Bounds on the spread of a π₂ hole in OHCHCHCHCHBH₂

C₄H₇BO is the planar all-trans zigzag OH–CH–CH–CH–CH–BH₂, numbered 1 to 6 in that order. Its chain bonds lie in the yz plane at ±30° to +y, with the even atoms towards +z, and all its angles are 120°, with the zigzag continued by the H on O1. It has O1–C2 = 1.34, C2–C3 = 1.36, C3–C4 = 1.44, C4–C5 = 1.37, C5–B6 = 1.53, O–H = 0.97, C–H = 1.09 and B–H = 1.19 Å. Ĥ is the Coulomb Hamiltonian of 6 π electrons (38 more are frozen) in 6 orbitals: π₁² π₂² π₃² of Hartree–Fock (RHF) in cc-pVDZ, and the 3 virtual π combinations closest to the STO-3G space. Its rounded integrals define a finite-basis problem, not the continuum one. Energies are in eV, with totals counted from E(RHF) = −255.055 Eh. The Fock levels are π₁ −16.23 (75% on O1), π₂ −11.74 (34% on C4), π₃ −8.19 (33% on C5), π₄ 4.12 (35% on B6), π₅ 8.16 (37% on B6) and π₆ 11.19 (31% on C5). Percentages are uncertified weights of orbitals on atoms and, below, of vectors in excitations i → a of the RHF determinant (only the largest are listed).

ψ is the lowest of 175 ¹A′ states (in Cs). An electron is suddenly removed from π₂. Bound the probability F(t) that the ion is left less than t above ψ, from k Lanczos steps on the normalized hole state. Their diagonal and off-diagonal elements a_k and b_k are fixed by its first 2k energy moments (ψ comes from an untimed, verified diagonalization). Bounds are rounded outwards. Widths are taken from the printed bounds; other table entries, intermediate steps and diagnostics use unrounded values.

The π₂ spin orbital has occupation 0.9767, and its hole spreads over 210 ²A″ states with mean a₁ = 12.194, against Koopmans' 11.75. The variance, b₁² = 2.729², is 26% π₂ π₃ → π₅, 19% π₂² → π₄ and 13% π₃² → π₄. By Cantelli, F(8) ≤ 2.729²/(2.729² + 4.194²) ≈ 0.298 and F(20) ≥ 7.806²/(2.729² + 7.806²) ≈ 0.891.

With a₂ = 23.901 and b₂ = 8.356, the orthonormal polynomials at t = 14 are p₁ = 1.806/2.729 = 0.6618 and p₂ = (−9.901×0.6618 − 2.729)/8.356 = −1.1108. So a line at 14 can hold at most 1/(1 + 0.6618² + 1.1108²) ≈ 0.375. It does so when the Lanczos matrix is extended to 3×3 with the diagonal element 14 − 8.356×0.6618/(−1.1108) ≈ 19.0, which gives the rounded weights 0.6114 at 10.7, 0.3742 at 14 and 0.0144 at 30.4. By the Chebyshev–Markov–Stieltjes inequalities, its weight below t, without and with that line, encloses the true one: F(14) is in [0.611, 0.986]. No gap is needed.

The chain goes on with (a, b) = (31.3, 9.7), (29.2, 11.4), …, and 32 steps take 1 ms. The table bounds F(t), and its last row the most that any cell of a fine partition of the energy axis can hold:
t | k = 1 | k = 2 | k = 4 | k = 8 | k = 16 | k = 32
8 | [0, 0.298] | [0, 0.099] | [0, 0.012] | [0, 0.002] | [0, 0.001] | [0, 0.001]
10 | [0, 0.608] | [0, 0.375] | [0, 0.125] | [0, 0.051] | [0.002, 0.005] | [0.002, 0.003]
11 | [0, 0.840] | [0, 0.762] | [0, 0.661] | [0, 0.630] | [0.002, 0.104] | [0.002, 0.003]
12 | [0, 0.996] | [0.028, 0.977] | [0.322, 0.926] | [0.473, 0.897] | [0.793, 0.817] | [0.808, 0.809]
13 | [0.080, 1] | [0.355, 0.983] | [0.669, 0.940] | [0.707, 0.926] | [0.804, 0.831] | [0.808, 0.809]
14 | [0.304, 1] | [0.611, 0.986] | [0.774, 0.953] | [0.789, 0.945] | [0.807, 0.922] | [0.808, 0.816]
16 | [0.660, 1] | [0.813, 0.991] | [0.847, 0.978] | [0.871, 0.968] | [0.924, 0.952] | [0.929, 0.939]
20 | [0.891, 1] | [0.913, 0.998] | [0.930, 0.995] | [0.942, 0.990] | [0.950, 0.983] | [0.956, 0.968]
any one line | ≤ 1 | ≤ 0.97 | ≤ 0.90 | ≤ 0.84 | ≤ 0.81 | ≤ 0.81

Diagonalization (uncertified) finds the main lines 0.81 at 11.20 (79% π₂ hole), 0.12 at 14.07 (61% π₃² → π₄), 0.020 at 16.30 (33% π₃² → π₅) and 0.022 at 20.99 (27% π₂ π₃ → π₄). By k = 32, at least 19% of the π₂ hole is provably outside its strongest line.

For each hole, the same bounds on F at a window's two ends bound the weight in it:
hole | occupation | a₁ | b₁ | k | heaviest Ritz line | window | weight in it
π₁ | 0.997 | 15.96 | 3.72 | 32 | 0.849 at 14.79 | 13 to 17 | [0.867, 0.881]
π₂ | 0.977 | 12.19 | 2.73 | 32 | 0.806 at 11.20 | 9 to 13 | [0.806, 0.807]
π₃ | 0.960 | 8.87 | 2.65 | 32 | 0.946 at 8.31 | 6 to 10 | [0.945, 0.946]